Consistent marginals for the spin-(1, 3/2) XYZ comb with single-ion anisotropy

Each cell n ∈ ℤ has spins aₙ and bₙ of lengths 1 and 3/2 (ħ = 1), and

H = Σₙ [aˣₙaˣₙ₊₁ + 0.25 (aʸₙaʸₙ₊₁ + aʸₙbʸₙ) + 0.8 (aᶻₙaᶻₙ₊₁ + aᶻₙbᶻₙ) + aˣₙbˣₙ + (aᶻₙ)² + (bᶻₙ)²].

Bound the ground-state energy per cell, e, by requiring a cluster's density matrix to look translation invariant.

Gaps and percentages come from the printed, rounded numbers, unless stated otherwise.

On the consecutive sites a₁, b₁, a₂, sharing each term equally among its copies gives

K = aˣ₁aˣ₂ + (1/4) (aʸ₁aʸ₂ + aʸ₁bʸ₁) + (4/5) (aᶻ₁aᶻ₂ + aᶻ₁bᶻ₁) + aˣ₁bˣ₁ + (1/2) [(aᶻ₁)² + (aᶻ₂)²] + (bᶻ₁)²,

whose translates add up to H. The sectors of K begin at −1.71295 for even parity of the number of steps down from all spins up and −1.71295 for odd. So e ≥ −1.7130 (bounds are verified and rounded outwards). Averaged over translations, the true state has the same reduced density matrix (marginal) on a₁ and a₂, and minimizing ⟨K⟩ under that condition raises the bound to −1.6992. To see what matters, each row below requires one more operator to have the same mean on all its copies in the cluster. Each was picked for its gain and simplicity, from up to 13 tried at that step.

operator | copies' means in the previous optimal density matrix | e ≥ | part of the full gain so far
(aᶻₙ)² | 0.489, 0.420 | −1.7053 | 56%
(aˣₙ)² | 0.937, 0.958 | −1.6992 | 100%

The multipliers of these conditions add terms that cancel between translates. Rounded, they give the certificate

K′ = aˣ₁aˣ₂ + 0.25 aʸ₁aʸ₂ + 0.8 aᶻ₁aᶻ₂ + aˣ₁bˣ₁ + 0.25 aʸ₁bʸ₁ + 0.8 aᶻ₁bᶻ₁ + 0.75 (aᶻ₁)² + 0.25 (aᶻ₂)² + (bᶻ₁)² − 0.5 (aˣ₁)² + 0.5 (aˣ₂)².

The sectors of K′ begin at −1.69985 for even parity and −1.69985 for odd. So e ≥ −1.6999. The last row's −1.6992 uses the multipliers before rounding, in a separate certificate.

On a₁…a₃, equal shares give −1.6668, and equal marginals on a₁b₁a₂ and a₂b₂a₃ give −1.6255.

operator | copies' means in the previous optimal density matrix | e ≥ | part of the full gain so far | lost if only this row is dropped (from unrounded values)
(aᶻₙ)² | 0.46, 0.48, 0.35 | −1.6524 | 35% | 29%
aˣₙaˣₙ₊₁ | −0.910, −0.944 | −1.6416 | 61% | 0.3%
(aˣₙ)² | 0.974, 0.960, 0.983 | −1.6385 | 69% | 6%
aᶻₙbᶻₙ | −0.128, −0.094 | −1.6326 | 83% | 0.7%
bˣₙaˣₙ₊₁ | 1.256, 1.302 | −1.6308 | 87% | 10%
aˣₙbˣₙ | −1.321, −1.303 | −1.6286 | 92% | 7%
aʸₙbʸₙ | −0.220, −0.204 | −1.6277 | 95% | 2%

Rounded, the multipliers of these conditions give

K″ = 0.4 aˣ₁aˣ₂ + 0.6 aˣ₂aˣ₃ + 0.125 aʸ₁aʸ₂ + 0.125 aʸ₂aʸ₃ + 0.4 aᶻ₁aᶻ₂ + 0.4 aᶻ₂aᶻ₃ + 0.2 aˣ₁bˣ₁ + 0.8 aˣ₂bˣ₂ + 0.25 aʸ₂bʸ₂ + 0.3 aᶻ₁bᶻ₁ + 0.5 aᶻ₂bᶻ₂ + 0.2 (aᶻ₁)² + 0.7 (aᶻ₂)² + 0.1 (aᶻ₃)² + 0.5 (bᶻ₁)² + 0.5 (bᶻ₂)² + 0.5 (aˣ₁)² − 0.7 (aˣ₂)² + 0.2 (aˣ₃)² − 0.3 bˣ₁aˣ₂ + 0.3 bˣ₂aˣ₃.

The sectors of K″ begin at −1.62973 for even parity and −1.628 for odd. So e ≥ −1.6298. The last row's −1.6277 uses the multipliers before rounding, and the full −1.6255 uses all the conditions, in separate certificates.

Matrix-product states of bond dimension χ give e ≤ −1.6177 (χ = 2), −1.6222 (χ = 4) and −1.6223 (χ = 8 to 32). The best product state found has −1.5191, so the correlation energy is about 0.1032. The table's three lower bounds impose no condition, equal means for the terms of H, and equal marginals. The gap from the third to −1.6223 is given relative to the correlation energy.

best cluster tried of each length | states | no condition | terms of H | marginals | gap | time
a₁b₁a₂ | 36 | −1.7130 | −1.7053 | −1.6992 | 75% | 0.5 s
a₁…b₂ | 144 | −1.691 | −1.691 | −1.691 | 67% | 0.1 s
a₁…a₃ | 432 | −1.6668 | −1.636 | −1.6255 | 3.1% | 2 s

Hence −1.6255 ≤ e ≤ −1.6223. The lower bound comes from the marginals on a₁…a₃, by a separate certificate that is not printed. On a₁…a₃, operators outside H close 77% of the gap left at −1.636.

uncertified mean (a selection) | optimum on 3 spins | on 5 | trial state
aˣₙaˣₙ₊₁ | −0.902 | −0.929 | −0.932
aʸₙaʸₙ₊₁ | −0.228 | −0.084 | −0.084
aᶻₙaᶻₙ₊₁ | −0.186 | −0.078 | −0.068
aˣₙbˣₙ | −1.263 | −1.316 | −1.320
aʸₙbʸₙ | −0.270 | −0.207 | −0.203
aᶻₙbᶻₙ | −0.142 | −0.107 | −0.104
(aᶻₙ)² | 0.473 | 0.449 | 0.447
(bᶻₙ)² | 0.380 | 0.391 | 0.392

The optimum has entropy 1.00 bits on a₁b₁a₂ but 1.26 on a₁, a drop that no translation-invariant state can have. On a₁…a₃ the drop is 0.12 bits.

With coefficient g on O = (aᶻₙ)² + (bᶻₙ)², equal marginals within a₁…a₃ and freshly optimized trial states with χ ≤ 16 give:

g | e ≥ | e ≤ | product state | gap | ⟨O⟩ at the optimum | in the trial state
0.25 | −2.3598 | −2.3544 | −2.2104 | 3.8% | 1.183 | 1.177
0.5 | −2.0859 | −2.0815 | −1.9569 | 3.5% | 1.021 | 1.018
1 | −1.6255 | −1.6223 | −1.5191 | 3.1% | 0.840 | 0.839
1.5 | −1.2332 | −1.2304 | −1.1392 | 3.1% | 0.736 | 0.736
2 | −0.8843 | −0.8816 | −0.7981 | 3.2% | 0.662 | 0.662